A relativistic kinetic energy with a quadratic-plus-quartic potential in three dimensions

(a) A particle in three dimensions has H = √(p² + M²) + V with M = 0 and V = 9r⁴ − r²/2 (ħ = c = 1). Enclose its lowest energy E₀.
(b) Enclose its lowest energy E₀ with angular momentum ℓ = 2. The rest is as in (a).
(c) Enclose its lowest energy E₀ with angular momentum ℓ = 3. The rest is as in (a).

Bounds are rounded outwards (lower ones down, upper ones up), and Kato's constant is rounded down. Gaps and percentages come from the rounded numbers as printed.

(a) As e^(−t|p|) preserves positivity, Barta's |p| ≥ (|p|φ)/φ holds for φ > 0. On the Poisson kernel b(b² + r²)^(−2), and on its integral over b, |p| acts as −∂/∂b.

Kato's inequality has the constant 2/π > 5/8 here, so |p| ≥ (5/8)/r. With U = V + (5/8)/r,
  r(U − 3/2) = 9r⁵ − r³/2 − 3r/2 + 5/8 = r(r − 1/2)²(9r² + 9r + 25/4) + 4(r − 49/128)² + 159/4096 ≥ 0
so E₀ ≥ 3/2 = 1.5.

φ = (1/4 + r²)^(−1) gives |p| ≥ 1/(1/4 + r²). With U = V + 1/(1/4 + r²),
  (4r² + 1)(U − 39/16) = 36r⁶ + 7r⁴ − 41r²/4 + 25/16 = (r² − 1/4)²(36r² + 25) ≥ 0
so E₀ ≥ 39/16 > 2.437.

φ = (4/9 + r²)^(−2) gives |p| ≥ (2 − 3r²/2)/(4/9 + r²). With U = V + (2 − 3r²/2)/(4/9 + r²),
  (9r² + 4)(U − 41/15) = 81r⁶ + 63r⁴/2 − 401r²/10 + 106/15 = (r² − 1/3)²(81r² + 599/80) + (6241/80)(r² − 67/237)² ≥ 0
so E₀ ≥ 41/15 > 2.733.

Upper bound. The state ψ = e^(−a²r²/2) has ⟨H⟩ = 2a/√π + 135/(4a⁴) − 3/(4a²). That is least near a = 2.56, and a = 5/2 gives E₀ ≤ 5/√π + 108/125 − 3/25 = 93/125 + 5/√π < 3.565.

So 2.733 ≤ E₀ ≤ 3.565, a gap of 23% of the height above M + min V (3.55). Numerically (uncertified) E₀ ≈ 3.5441. On the same scale the lower bounds 1.500, 2.437 and 2.733 miss it by 58%, 31% and 23%, and the upper by 0.59%.

(b) Writing ψ = r²Yf(r), with Y a spherical harmonic, makes f a radial function in 7 dimensions, on which |p| acts as it does there. On the Poisson kernel b(b² + r²)^(−4), and on its integral over b, |p| acts as −∂/∂b.

Kato's inequality has the constant 8/π > 5/2 here, so |p| ≥ (5/2)/r. With U = V + (5/2)/r,
  r(U − 51/10) = 9r⁵ − r³/2 − 51r/10 + 5/2 = (r − 3/5)²(9r³ + 575r²/54 + 485r/54 + 125/18) + 41r⁴/270 + 38r³/675 ≥ 0
so E₀ ≥ 51/10 = 5.1.

φ = (4/9 + r²)^(−3) gives |p| ≥ 4/(4/9 + r²). With U = V + 4/(4/9 + r²),
  (9r² + 4)(U − 89/15) = 81r⁶ + 63r⁴/2 − 277r²/5 + 184/15 = 81r²(r² − 1/3)² + (3381/40)(r² − 8/21)² + 39r⁴/40 ≥ 0
so E₀ ≥ 89/15 > 5.93.

φ = (4/9 + r²)^(−4) gives |p| ≥ (14/3 − 3r²/2)/(4/9 + r²). With U = V + (14/3 − 3r²/2)/(4/9 + r²),
  (9r² + 4)(U − 6) = 81r⁶ + 63r⁴/2 − 139r²/2 + 18 = 81r²(r² − 1/2)² + (225/2)(r² − 2/5)² + r²/4 ≥ 0
so E₀ ≥ 6.

Upper bound. The state f = e^(−a²r²/2) has ⟨H⟩ = 16a/(5√π) + 567/(4a⁴) − 7/(4a²). That is least near a = 3.12, and a = 3 gives E₀ ≤ 48/(5√π) + 7/4 − 7/36 = 14/9 + 48/(5√π) < 6.98.

So 6.00 ≤ E₀ ≤ 6.98, a gap of 14% of the height above M + min V (6.94). Numerically (uncertified) E₀ ≈ 6.935. On the same scale the lower bounds 5.10, 5.93 and 6.00 miss it by 26%, 14% and 13%, and the upper by 0.65%.

(c) Writing ψ = r³Yf(r), with Y a spherical harmonic, makes f a radial function in 9 dimensions, on which |p| acts as it does there. On the Poisson kernel b(b² + r²)^(−5), and on its integral over b, |p| acts as −∂/∂b.

Kato's inequality has the constant 9π/8 > 7/2 here, so |p| ≥ (7/2)/r. With U = V + (7/2)/r,
  r(U − 20/3) = 9r⁵ − r³/2 − 20r/3 + 7/2 = r(r − 2/3)²(9r² + 12r + 23/2) + 10(r − 53/90)² + 13/405 ≥ 0
so E₀ ≥ 20/3 > 6.66.

φ = (4/9 + r²)^(−4) gives |p| ≥ (16/3)/(4/9 + r²). With U = V + (16/3)/(4/9 + r²),
  (9r² + 4)(U − 15/2) = 81r⁶ + 63r⁴/2 − 139r²/2 + 18 = 81r²(r² − 1/2)² + (225/2)(r² − 2/5)² + r²/4 ≥ 0
so E₀ ≥ 15/2 = 7.5.

φ = (9/16 + r²)^(−5) gives |p| ≥ (27/4 − 4r²/3)/(9/16 + r²). With U = V + (27/4 − 4r²/3)/(9/16 + r²),
  (16r² + 9)(U − 23/3) = 144r⁶ + 73r⁴ − 297r²/2 + 39 = 144r²(r² − 5/12)² + 193(r² − 347/772)² + 23/3088 ≥ 0
so E₀ ≥ 23/3 > 7.66.

Upper bound. The state f = e^(−a²r²/2) has ⟨H⟩ = 128a/(35√π) + 891/(4a⁴) − 9/(4a²). That is least near a = 3.33, and a = 7/2 gives E₀ ≤ 64/(5√π) + 3564/2401 − 9/49 < 8.53.

So 7.66 ≤ E₀ ≤ 8.53, a gap of 10% of the height above M + min V (8.47). Numerically (uncertified) E₀ ≈ 8.466. On the same scale the lower bounds 6.66, 7.50 and 7.66 miss it by 21%, 11% and 9.5%, and the upper by 0.76%.